Weighted Anderson clusters for the spin-½ Heisenberg four-leg tube

Each cell n ∈ ℤ has spins aₙ, bₙ, cₙ and dₙ of length ½ (ħ = 1), and

H = Σₙ [aₙ·aₙ₊₁ + bₙ·bₙ₊₁ + cₙ·cₙ₊₁ + dₙ·dₙ₊₁ + aₙ·bₙ + aₙ·cₙ + bₙ·dₙ + cₙ·dₙ].

Bound the ground-state energy per cell, e, by sharing each coupling among its copies in a finite cluster, equally and then optimally.

Gaps and percentage ranges come from the printed, rounded bounds, and the ranges are rounded outwards (lower ends down, upper ends up).

If the translates of K add up to H, then e is at least K's lowest level. All bounds are verified and rounded outwards. On the consecutive sites c₁, d₁, a₂, b₂, c₂, d₂, a₃, b₃ (written c₁…b₃), equal shares give

K = a₂·a₃ + b₂·b₃ + c₁·c₂ + d₁·d₂ + (1/2) (a₂·b₂ + a₃·b₃ + c₁·d₁ + c₂·d₂) + a₂·c₂ + b₂·d₂.

The sectors of K begin at −3.5011 for total spin 0 (14 multiplets), −2.937 for 1 (28), −1.905 for 2 (20), −0.207 for 3 (7) and 2 for 4 (1). So e ≥ −3.502.

The lowest multiplet has ⟨a₂·b₂⟩ = −0.24 and ⟨a₃·b₃⟩ = −0.32; ⟨c₁·d₁⟩ = −0.32 and ⟨c₂·d₂⟩ = −0.24. To first order, moving part of a positive coupling to a copy with a higher mean raises the level. Optimizing and rounding gives

K = a₂·a₃ + b₂·b₃ + c₁·c₂ + d₁·d₂ + a₂·b₂ + a₂·c₂ + b₂·d₂ + c₂·d₂.

The sectors of K begin at −3.4672 for total spin 0, −3.032 for 1, −2.346 for 2, −0.618 for 3 and 2 for 4. The lowest is a root of λ⁴ + 5λ³ + 4λ² − 6λ − 5. So e ≥ −3.468.

Matrix-product states of bond dimension χ give e ≤ −2.297 (χ = 2), −2.540 (χ = 4), −2.663 (χ = 8), −2.712 (χ = 16), −2.729 (χ = 32) and −2.731 (χ = 48). For 10 of the 24 clusters tried, picked by their results, the table has the lower bound with equal shares, that level's total spin, and the bound with optimized shares. A gap is the distance to −2.731 as a fraction of |e| ≈ 2.731.

cluster | spins | states | equal shares | total spin | gap | optimized | gap | time
a₁…d₂ | 8 | 256 | −3.468 | 0 | 27% | −3.468 | 27% | 0.02 s
a₁…a₃ | 9 | 512 | −3.268 | ½ | 20% | −3.258 | 19% | 0.06 s
b₁…c₃ | 10 | 1024 | −3.108 | 1 | 14% | −3.083 | 13% | 0.08 s
a₁…c₃ | 11 | 2048 | −3.066 | ½ | 12% | −2.988 | 9.4% | 0.2 s
a₁…d₃ | 12 | 4096 | −3.026 | 0 | 11% | −2.893 | 5.9% | 3 s
b₁…a₄ | 12 | 4096 | −2.946 | 1 | 7.9% | −2.885 | 5.6% | 0.5 s
c₁…b₄ | 12 | 4096 | −3.059 | 0 | 12% | −2.917 | 6.8% | 0.6 s
d₁…c₄ | 12 | 4096 | −2.946 | 1 | 7.9% | −2.885 | 5.6% | 0.5 s
a₁…a₄ | 13 | 8192 | −2.960 | ½ | 8.4% | −2.866 | 4.9% | 1 s
d₁…a₅ | 14 | 16384 | −2.909 | 1 | 6.5% | −2.844 | 4.1% | 2 s

So −2.844 ≤ e ≤ −2.731. The lower bound comes from the row d₁…a₅, whose shares are listed below. Optimized, b₁…a₄ already beats the −2.909 of 14 spins with equal shares.

On d₁…a₅, the rounded shares below, listed from left to right, prove e ≥ −2.844. At the optimum, some state of the lowest level gives all copies of a term one mean. The means are uncertified.

term | copies' means at equal shares | new shares | common mean at the optimum | trial state
aₙ·aₙ₊₁ | −0.39, −0.32, −0.43 | 0.31, 0.48, 0.21 | −0.356 | −0.318
bₙ·bₙ₊₁ | −0.40, −0.40 | 0.5, 0.5 | −0.371 | −0.318
cₙ·cₙ₊₁ | −0.40, −0.40 | 0.5, 0.5 | −0.371 | −0.318
dₙ·dₙ₊₁ | −0.43, −0.32, −0.39 | 0.21, 0.48, 0.31 | −0.356 | −0.318
aₙ·bₙ | −0.39, −0.31, −0.32 | 0.07, 0.72, 0.21 | −0.347 | −0.365
aₙ·cₙ | −0.39, −0.31, −0.32 | 0.07, 0.72, 0.21 | −0.347 | −0.364
bₙ·dₙ | −0.32, −0.31, −0.39 | 0.21, 0.72, 0.07 | −0.347 | −0.364
cₙ·dₙ | −0.32, −0.31, −0.39 | 0.21, 0.72, 0.07 | −0.347 | −0.365

The classical energy is −2, so fluctuations deepen it by 36.5 to 42.2%. Linear spin-wave theory gives −2.6702, above [−2.844, −2.731].

With coupling J on cₙ·dₙ, the cluster c₁…b₃ has these rounded best shares. The upper bounds use χ ≤ 16.

J | equal-share bound | shares of aₙ·bₙ | cₙ·dₙ | e ≥ | e ≤
0.25 | −3.361 | 1, 0 | 0, 0.25 | −3.348 | −2.495
0.5 | −3.393 | 1, 0 | 0, 0.5 | −3.374 | −2.554
1.5 | −3.670 | 1, 0 | 0, 1.5 | −3.620 | −2.920
2 | −3.889 | 1, 0 | 0, 2 | −3.826 | −3.172